Exactly solvable pieces for the spin-1/2 Heisenberg model on a bond-depleted face-centred cubic lattice, J = (2/3, 1, 1/2)

Spins 1/2 sit on an infinite face-centred cubic lattice with 1/3 of its bonds removed. Its 3D cell has four sites (A, B1, B2, C), and B1(−1,0,0) is B1 shifted by (−1,0,0) cells. Each cell's 16 bonds form three symmetry classes:
class 1, J₁ = 2/3: A–B1, A–B1(−1,0,0), A–B1(0,0,1), A–B1(0,−1,1), A–B2, A–B2(0,1,0), A–B2(0,0,1), A–B2(1,0,1) (making a connected net)
class 2, J₂ = 1: A–C, A–C(−1,0,0), A–C(0,−1,0), A–C(−1,−1,0) (making sheets)
class 3, J₃ = 1/2: B1–B2, B1–B2(1,0,0), B1–B2(0,1,0), B1–B2(1,1,0) (making sheets)
H = Σ J Sᵢ·Sⱼ counts each bond once, with ħ = 1. Bound the ground-state energy per site, e.

Decimal bounds are rounded outwards (lower ones down, upper ones up). Gaps and percentages come from the printed numbers.

Let cₖ be the mean of ⟨S·S⟩ over class k. The classes have 2, 1 and 1 bonds per site, so e = (4/3)c₁ + c₂ + (1/2)c₃. An operator inequality on a small piece, averaged over its symmetry copies, constrains c₁, c₂ and c₃ in any state. Minimizing e under such constraints gives a lower bound. A piece's sites are numbered as listed, and a sum of spins shares its letter with its quantum number.

Single bonds allow −3/4 ≤ c₁, c₂, c₃ ≤ 1/4, so e ≥ −17/8, with the optimum c = (−3/4, −3/4, −3/4).

Stars.
(a) On the four-arm star {A, C, C(−1,0,0), C(0,−1,0), C(−1,−1,0)}, K = S₂+S₃+S₄+S₅ and T = S₁+K give S₁·K = (1/2)T(T+1) − (1/2)K(K+1) − 3/8, with minimum −3/2 at (K, T) = (2, 3/2) (next −1 at (1, 1/2), then 0 at (0, 1/2)). Its four bonds of class 2 give 4c₂ ≥ −3/2, which the last optimum's −3 violates.
(b) On the eight-arm star {B1, A, B2, A(1,0,0), A(0,0,−1), B2(1,0,0), B2(0,1,0), A(0,1,−1), B2(1,1,0)}, K = S₂+…+S₉ and T = S₁+K give S₁·K = (1/2)T(T+1) − (1/2)K(K+1) − 3/8, with minimum −5/2 at (K, T) = (4, 7/2) (next −2 at (3, 5/2), then −3/2 at (2, 3/2)). Its bonds 1–2, 1–4, 1–5, 1–8 (class 1) and 1–3, 1–6, 1–7, 1–9 (class 3) give 4c₁ + 4c₃ ≥ −5/2, which the last optimum's −6 violates.
(c) On the twelve-arm star {A, B1, B2, C, B1(−1,0,0), B1(0,0,1), B2(0,1,0), B2(0,0,1), C(−1,0,0), C(0,−1,0), B1(0,−1,1), B2(1,0,1), C(−1,−1,0)}, K = S₂+…+S₁₃ and T = S₁+K give S₁·K = (1/2)T(T+1) − (1/2)K(K+1) − 3/8, with minimum −7/2 at (K, T) = (6, 11/2) (next −3 at (5, 9/2), then −5/2 at (4, 7/2)). Its eight class-1 and four class-2 bonds give 8c₁ + 4c₂ ≥ −7/2, which the last optimum's −9 violates.
By (a), (b) and (c), e = (7/48)(4c₂) + (1/8)(4c₁ + 4c₃) + (5/48)(8c₁ + 4c₂) ≥ −7/32 − 5/16 − 35/96 = −43/48, now at c = (−1/4, −3/8, −3/8).

Simplices.
(d) On the triangle {A, B1, B2}, T = S₁+S₂+S₃ gives S₁·S₂ + S₁·S₃ + S₂·S₃ = (1/2)T(T+1) − 9/8, with minimum −3/4 at T = 1/2 (next 3/4 at 3/2). Its bonds 1–2, 1–3 (class 1) and 2–3 (class 3) give 2c₁ + c₃ ≥ −3/4, which the last optimum's −7/8 violates.
By (a), (c) and (d), e = (5/24)(4c₂) + (1/24)(8c₁ + 4c₂) + (1/2)(2c₁ + c₃) ≥ −5/16 − 7/48 − 3/8 = −5/6, now at c = (−1/4, −3/8, −1/4).

Complete multipartite pieces gain nothing, as c = (−1/4, −3/8, −1/4) still satisfies all 8 inequalities kept for these pieces, which aren't listed here.

Pieces with weighted inner bonds.
(e) On the four-triangle windmill {A, B1, B2(0,1,0), B2, B1(−1,0,0), B1(0,0,1), B2(1,0,1), B2(0,0,1), B1(0,−1,1)}, K = S₂+S₃, L = S₄+S₅, M = S₆+S₇, N = S₈+S₉, P = K+L+M+N and T = S₁+P give 2S₁·P + S₈·S₉ + S₆·S₇ + S₄·S₅ + S₂·S₃ = T(T+1) − P(P+1) + (1/2)N(N+1) + (1/2)M(M+1) + (1/2)L(L+1) + (1/2)K(K+1) − 15/4, with minimum −4 at (K, L, M, N, P, T) = (0, 0, 0, 1, 1, 1/2), (0, 0, 1, 1, 2, 3/2), (0, 1, 1, 1, 3, 5/2) and (1, 1, 1, 1, 4, 7/2) (next −3), up to swapping like groups of sites. Its eight class-1 and four class-3 bonds, counted with their weights, give 16c₁ + 4c₃ ≥ −4, which the last optimum's −5 violates.
(f) The four-triangle windmill {B1, A, B2, A(1,0,0), B2(1,1,0), A(0,0,−1), B2(1,0,0), B2(0,1,0), A(0,1,−1)} has the levels of (e). Its eight class-1 and four class-3 bonds, counted with their weights, give 12c₁ + 8c₃ ≥ −4, which the last optimum's −5 violates.
By (a), (e) and (f), e = (1/4)(4c₂) + (7/120)(16c₁ + 4c₃) + (1/30)(12c₁ + 8c₃) ≥ −3/8 − 7/30 − 2/15 = −89/120, now at c = (−1/5, −3/8, −1/5).

Trial states give upper bounds.
Point the spins in a plane, with A at 0°, B1 at 135°, B2 at 225°, C at 180° in every cell. Then c₁ = (1/4)cos 135°, c₂ = (1/4)cos 180° and c₃ = (1/4)cos 90°, so e ≤ −0.4857.
Put B1, B2 and C down and A up in every cell. Then 8 of 8, 4 of 4 and 0 of 4 bonds are antiparallel, so c = (−1/4, −1/4, 1/4) and e ≤ −11/24 < −0.4583.
On each antiparallel bond, with i up and j down, now apply exp(−2iθ SˣᵢSʸⱼ), and write s = sin θ, u = cos θ. These gates commute, and a partner of spin S shortens a site's mean spin by u^(2S). Summing 2S over a site's partners gives m = 12 (A) and 4 (B1, B2, C). With g = uᵐ⁻¹, a gated bond's ⟨S·S⟩ is multiplied by gᵢgⱼ + s(gᵢ + gⱼ), and any other's by u^(2S) for each partner that its ends don't share:
  c₁ = −(1/4)u¹⁴ − (1/4)su³ − (1/4)su¹¹
  c₂ = −(1/4)u¹⁴ − (1/4)su³ − (1/4)su¹¹
  c₃ = (1/4)u⁴
At s = 0.14, c ≈ (−0.28302, −0.28302, 0.24030) and e ≤ −0.5402.

Each row keeps the pieces above it, except in the last column. Gaps run from the exact fractions above to the −0.5402 of the gated state, relative to its magnitude.
pieces added | inequalities kept for these pieces (the strongest for each left side) | e ≥ | gap | e ≥ from these and single bonds
single bonds | 6 | −2.1250 | 293% | −2.1250
stars | 13 | −0.8959 | 66% | −0.8959
simplices | 1 | −0.8334 | 54% | −1.2917
complete multipartite pieces | 8 | −0.8334 | 54% | −0.9584
pieces with weighted inner bonds | 39 | −0.7417 | 37% | −0.8101
The last column also rests on:
  2c₁ + 4c₂ ≥ −5/2, from equal weights on the complete bipartite graph of 2 + 3 sites {A, A(1,0,0), B1, C, C(0,−1,0)}
  4c₁ + 4c₃ ≥ −2, from equal weights on the square pyramid {A, B1, B1(−1,0,0), B2, B2(0,1,0)}
  4c₁ + 4c₂ ≥ −3, from equal weights on the complete bipartite graph of 2 + 4 sites {A, A(1,0,0), B1, C, C(0,−1,0), B2(1,0,1)}
  4c₁ + 4c₂ + c₃ ≥ −11/4, from weights 2 (1–2, 1–3, 1–4, 1–5) and 1 (4–5) on the 5-site piece {A, C, C(−1,0,0), B1, B2}
  5c₁ + 9c₃ ≥ −4, from weights 3 (1–2, 1–3, 1–4, 1–5) and 1 (3–4, 3–5) on the 5-site piece {B1, B2(1,0,0), A, B2, B2(0,1,0)}
  for simplices, e = c₂ + (1/6)(−c₃) + (2/3)(2c₁ + c₃) ≥ −3/4 − 1/24 − 1/2 = −31/24
  for complete multipartite pieces, e = (1/12)(2c₁ + 4c₂) + (1/8)(4c₁ + 4c₃) + (1/6)(4c₁ + 4c₂) ≥ −5/24 − 1/4 − 1/2 = −23/24
  for pieces with weighted inner bonds, e = (1/4)(4c₁ + 4c₂ + c₃) + (1/204)(5c₁ + 9c₃) + (7/272)(12c₁ + 8c₃) ≥ −11/16 − 1/51 − 7/68 = −661/816
Of the inequalities kept in all rows together, 50 aren't printed above, as no bound in the table needs them.

So −0.7417 ≤ e ≤ −0.5402. The gated state leaves slack 0.3679 in (a), 0.4329 in (e) and 2.5262 in (f). Multiplied by 1/4, 7/120 and 1/30, that is 46%, 13% and 42% of the gap of 0.2015 (101% in all, owing to rounding). With e ≤ −0.5402, single bonds and the lettered inequalities force −0.313 ≤ c₁ ≤ 0.146; −0.375 ≤ c₂ ≤ −0.173; c₃ ≥ −0.719.

Varying J₃ alone also uses:
  4c₃ ≥ −3/2, from equal weights on the four-arm star {B1, B2, B2(1,0,0), B2(0,1,0), B2(1,1,0)}
The bound is then a broken line:
J₃ | optimal c | e ≥
0 to 1/3 | (−1/4, −3/8, 0) | −17/24
1/3 to 8/9 | (−1/5, −3/8, −1/5) | −77/120 − (1/5)J₃
8/9 to 2 | (−1/12, −3/8, −3/8) | −35/72 − (3/8)J₃